Tsirelson's bound for a Bell operator with 5 + 4 observables

Hermitian operators Aᵢ on one system and Bⱼ on another all square to 1. Let E₀ be the least mean of H over all such operators and all states. Does the bound for numbers ±1 still hold?
  (a) H = A₁(B₁ + 2B₂ + 2B₃) + A₂(B₁ + 2B₂ − B₃) + A₃(3B₁ + 2B₂ + B₃ + 2B₄) + A₄(B₁ + 2B₂ − 3B₃ − B₄) + A₅(3B₁ − 3B₂ + 3B₃ + 2B₄)
  (b) H = A₁(B₁ + B₂ + B₃) + A₂(B₁ + B₂ + B₃) + A₃(B₁ − B₂ + B₃ − B₄) + A₄(B₁ − B₂ + B₃ − B₄) + A₅(B₁ − B₂ − B₃ − B₄)
  (c) H = A₁(B₁ + B₂ + B₃) + A₂(B₁ + B₂ + B₃) + A₃(2B₁ − B₂ + 2B₃ − B₄) + A₄(B₁ + B₂ − B₃ + B₄) + A₅(B₁ − 2B₂ − B₃ + B₄)

Bounds are rounded outwards (lower ones down, upper ones up). Percentages come from the rounded numbers as printed.

(a) Write H = Σ AᵢCᵢ. With numbers ±1, the best A's give −Σ|Cᵢ|, and B₁ = 1 loses nothing. The signs of the B's give Σ|Cᵢ| = 21 for ++++, 13 for +++−, 17 for ++−+, 19 for ++−−, 23 for +−++, 13 for +−+−, 11 for +−−+, 9 for +−−−. So classically H ≥ −23.

For operators, with braces for anticommutators,
  C₁² = 9 + 2{B₁, B₂} + 2{B₁, B₃} + 4{B₂, B₃}
  C₂² = 6 + 2{B₁, B₂} − {B₁, B₃} − 2{B₂, B₃}
  C₃² = 18 + 6{B₁, B₂} + 3{B₁, B₃} + 6{B₁, B₄} + 2{B₂, B₃} + 4{B₂, B₄} + 2{B₃, B₄}
  C₄² = 15 + 2{B₁, B₂} − 3{B₁, B₃} − {B₁, B₄} − 6{B₂, B₃} − 2{B₂, B₄} + 3{B₃, B₄}
  C₅² = 31 − 9{B₁, B₂} + 9{B₁, B₃} + 6{B₁, B₄} − 9{B₂, B₃} − 6{B₂, B₄} + 6{B₃, B₄}
Weights are chosen roughly in proportion to 1/√⟨Cᵢ²⟩ at a numerical minimum of ⟨H⟩. The anticommutators cancel or fit into squares: W = 5C₁² + 6C₂² + 3C₃² + 3C₄² + 2C₅² = 242 + 28{B₁, B₂} + 22{B₁, B₃} + 27{B₁, B₄} − 22{B₂, B₃} − 6{B₂, B₄} + 27{B₃, B₄} = 413 − [(2/9)(−14B₁ + 9B₂ + 11B₃ + 3B₄)² + (1/522)(58B₁ + 110B₃ − 159B₄)² + (1/87)(9B₃ − 8B₄)² + (5/6)B₄²] ≤ 413. As ⟨AᵢCᵢ⟩² ≤ ⟨Cᵢ²⟩, Cauchy–Schwarz gives ⟨H⟩² ≤ (1/5 + 1/6 + 1/3 + 1/3 + 1/2)·413 = 9499/15, and E₀ ≥ −25.1648.

In a singlet, spin components along unit vectors a and b have the mean product −a·b, so an Aᵢ along Cᵢ gives minus its length. With Pauli matrices Z and X, take B₁ = Z, B₂ = (5/13)Z + (12/13)X, B₃ = (3/5)Z − (4/5)X, B₄ = (4/5)Z − (3/5)X. Then
  C₁ = (193/65)Z + (16/65)X, of length √37505/65
  C₂ = (76/65)Z + (172/65)X, of length 4√2210/65
  C₃ = (388/65)Z − (2/13)X, of length 2√37661/65
  C₄ = −(54/65)Z + (63/13)X, of length 9√1261/65
  C₅ = (341/65)Z − (414/65)X, of length √287677/65
and ⟨H⟩ ≤ −25.0120, which breaks the classical bound.

Hence −25.1648 ≤ E₀ ≤ −25.0120, a gap of 7.6% of the trial state's violation of the classical bound (25.012 − 23 = 2.012).

(b) The signs of the B's give Σ|Cᵢ| = 8 for ++++, 10 for +++−, 6 for ++−+, 4 for ++−−, 6 for +−++, 12 for +−+−, 4 for +−−+, 10 for +−−−. So classically H ≥ −12.

For operators,
  C₁² = 3 + {B₁, B₂} + {B₁, B₃} + {B₂, B₃}
  C₂² = 3 + {B₁, B₂} + {B₁, B₃} + {B₂, B₃}
  C₃² = 4 − {B₁, B₂} + {B₁, B₃} − {B₁, B₄} − {B₂, B₃} + {B₂, B₄} − {B₃, B₄}
  C₄² = 4 − {B₁, B₂} + {B₁, B₃} − {B₁, B₄} − {B₂, B₃} + {B₂, B₄} − {B₃, B₄}
  C₅² = 4 − {B₁, B₂} − {B₁, B₃} − {B₁, B₄} + {B₂, B₃} + {B₂, B₄} + {B₃, B₄}
Then W = 3C₁² + 3C₂² + 2C₃² + 2C₄² + 3C₅² = 46 − {B₁, B₂} + 7{B₁, B₃} − 7{B₁, B₄} + 5{B₂, B₃} + 7{B₂, B₄} − {B₃, B₄} = 85 − [(1/7)(B₁ + 7B₂ − 5B₃ − 7B₄)² + (2/3)(4B₁ − 2B₃ + 3B₄)² + (1/21)(−5B₁ + 4B₃)²] ≤ 85. So ⟨H⟩² ≤ (1/3 + 1/3 + 1/2 + 1/2 + 1/3)·85 = 170, and E₀ ≥ −√170 ≥ −13.0385.

Take B₁ = Z, B₂ = −(5/13)Z − (12/13)X, B₃ = (4/5)Z − (3/5)X, B₄ = −(12/13)Z − (5/13)X. Then
  C₁ = (92/65)Z − (99/65)X, of length √18265/65
  C₂ = (92/65)Z − (99/65)X, of length √18265/65
  C₃ = (202/65)Z + (46/65)X, of length 2√10730/65
  C₄ = (202/65)Z + (46/65)X, of length 2√10730/65
  C₅ = (98/65)Z + (124/65)X, of length 2√6245/65
and ⟨H⟩ ≤ −12.9644, which breaks the classical bound.

Hence −13.0385 ≤ E₀ ≤ −12.9644, a gap of 7.7% of the trial state's violation of the classical bound (12.9644 − 12 = 0.9644).

(c) The signs of the B's give Σ|Cᵢ| = 11 for ++++, 13 for +++−, 9 for ++−+, 5 for ++−−, 9 for +−++, 11 for +−+−, 9 for +−−+, 7 for +−−−. So classically H ≥ −13.

For operators,
  C₁² = 3 + {B₁, B₂} + {B₁, B₃} + {B₂, B₃}
  C₂² = 3 + {B₁, B₂} + {B₁, B₃} + {B₂, B₃}
  C₃² = 10 − 2{B₁, B₂} + 4{B₁, B₃} − 2{B₁, B₄} − 2{B₂, B₃} + {B₂, B₄} − 2{B₃, B₄}
  C₄² = 4 + {B₁, B₂} − {B₁, B₃} + {B₁, B₄} − {B₂, B₃} + {B₂, B₄} − {B₃, B₄}
  C₅² = 7 − 2{B₁, B₂} − {B₁, B₃} + {B₁, B₄} + 2{B₂, B₃} − 2{B₂, B₄} − {B₃, B₄}
Then W = 3C₁² + 3C₂² + 2C₃² + 5C₄² + 3C₅² = 79 + {B₁, B₂} + 6{B₁, B₃} + 4{B₁, B₄} + 3{B₂, B₃} + {B₂, B₄} − 12{B₃, B₄} = 114 − [(1/3)(3B₁ − B₂ − 6B₃ − 4B₄)² + (1/8)(−5B₂ + 8B₃ + 4B₄)² + (1/24)(B₂ + 4B₄)² + (1/2)B₂²] ≤ 114. So ⟨H⟩² ≤ (1/3 + 1/3 + 1/2 + 1/5 + 1/3)·114 = 969/5, and E₀ ≥ −13.9213.

Take B₁ = Z, B₂ = Z, B₃ = (4/5)Z + (3/5)X, B₄ = −(3/5)Z − (4/5)X. Then
  C₁ = (14/5)Z + (3/5)X, of length √205/5
  C₂ = (14/5)Z + (3/5)X, of length √205/5
  C₃ = (16/5)Z + 2X, of length 2√89/5
  C₄ = (3/5)Z − (7/5)X, of length √58/5
  C₅ = −(12/5)Z − (7/5)X, of length √193/5
and ⟨H⟩ ≤ −13.8023, which breaks the classical bound.

Hence −13.9213 ≤ E₀ ≤ −13.8023, a gap of 15% of the trial state's violation of the classical bound (13.8023 − 13 = 0.8023).